A ring of 24 squares around 1/10 of a flux quantum

· · A B C D E ·
· F G H ○ ○ I ·
J K L M ○ ○ N O
P Q R S T U V ·
· · · · W X · ·

A flux f = 1/10 threads the hole ○, and the lettered unit squares are field-free, with Neumann walls. Bound the lowest eigenvalue λ₁ of the continuum magnetic Laplacian.

Bounds, including those on the difference between two levels, are rounded outwards (lower ones down, upper ones up). Gaps and that difference come from the printed bounds.

For an upper bound, let ψ have constant modulus, and let its phase change only across the strips from the hole to the outside: C, D and I of length 1; NO, TW and UX of length 2; FGH of length 3; JKLM of length 4. They add like resistors, to Σ1/length = 61/12, so λ₁ ≤ (π/5)²/(24×61/12) ≤ 0.00324.

From below, split ψ into its means on the squares and a remainder, which costs at least π². That gives 1/λ₁ ≤ 1/a + 1/π², where a is the lowest level of the squares' graph Laplacian, with the phase π/5 on ST. Less 0.00155, that matrix has these Gaussian pivots:

square | neighbours | diagonal | pivot
A | B G | 1.99845 | 1.998
B | A C H | 2.99845 | 2.498
C | B D | 1.99845 | 1.598
D | C E | 1.99845 | 1.373
E | D I | 1.99845 | 1.270
F | G K | 1.99845 | 1.998
G | A F H L | 3.99845 | 2.854
H | B G M | 2.99845 | 1.846
I | E N | 1.99845 | 1.192
J | K P | 1.99845 | 1.998
K | F J L Q | 3.99845 | 2.881
L | G K M R | 3.99845 | 3.007
M | H L S | 2.99845 | 1.879
N | I O V | 2.99845 | 2.151
O | N | 0.99845 | 0.534
P | J Q | 1.99845 | 1.389
Q | K P R | 2.99845 | 1.493
R | L Q S | 2.99845 | 1.455
S | M R T | 2.99845 | 1.111
T | S U W | 2.99845 | 2.099
U | T V X | 2.99845 | 2.522
V | N U | 1.99845 | 0.666
W | T X | 1.99845 | 1.340
X | U W | 1.99845 | 0.00022

All 24 are positive, so a > 0.00155 and λ₁ ≥ 0.00154. On Crouzeix–Raviart triangles of diameter h:

h | edges | Liu's bound | linear Ritz | gap/Ritz | time
1 | 161 | 0.00169 | 0.00211 | 20% | 20 ms
1/2 | 610 | 0.00180 | 0.00197 | 8.6% | 40 ms
1/4 | 2372 | 0.001849 | 0.001915 | 3.4% | 80 ms
1/8 | 9352 | 0.001868 | 0.001895 | 1.4% | 0.3 s

Given Liu's bound on a higher level, Lehmann–Goerisch with quartic elements encloses two.

f | graph bound | given | λ₁ | λ₂ | strips' bound
1/10 | 0.00154 | λ₃ ≥ 0.289 | 0.001880 to 0.001882 | 0.1391 to 0.1392 | π²/3050 ≤ 0.00324
1/5 | 0.00609 | λ₃ ≥ 0.303 | 0.007367 to 0.007368 | 0.1233 to 0.1234 | 2π²/1525 ≤ 0.0130
3/10 | 0.0130 | λ₃ ≥ 0.318 | 0.01583 to 0.01585 | 0.1042 to 0.1043 | 9π²/3050 ≤ 0.0292
2/5 | 0.0210 | λ₃ ≥ 0.328 | 0.02542 to 0.02543 | 0.08716 to 0.08717 | 8π²/1525 ≤ 0.0518
9/20 | 0.0240 | λ₃ ≥ 0.331 | 0.02909 to 0.02910 | 0.08151 to 0.08152 | 81π²/12200 ≤ 0.0656
1/2 | 0.0252 | λ₃ ≥ 0.332 | 0.03054 to 0.03055 | 0.07939 to 0.07941 | π²/122 ≤ 0.0809

At f = 1/2 they avoid crossing by 0.0488 to 0.0489, and the lower quartic state has these probabilities, in percent and uncertified:

  ·   · 5.4 4.3 2.5 0.9 0.2   ·
  · 6.5 5.9 5.2   ○   ○ 0.1   ·
7.3 6.8 6.3 5.6   ○   ○ 0.7 0.6
7.3 7.0 6.3 5.4 4.1 2.8 1.6   ·
  ·   ·   ·   · 3.9 3.3   ·   ·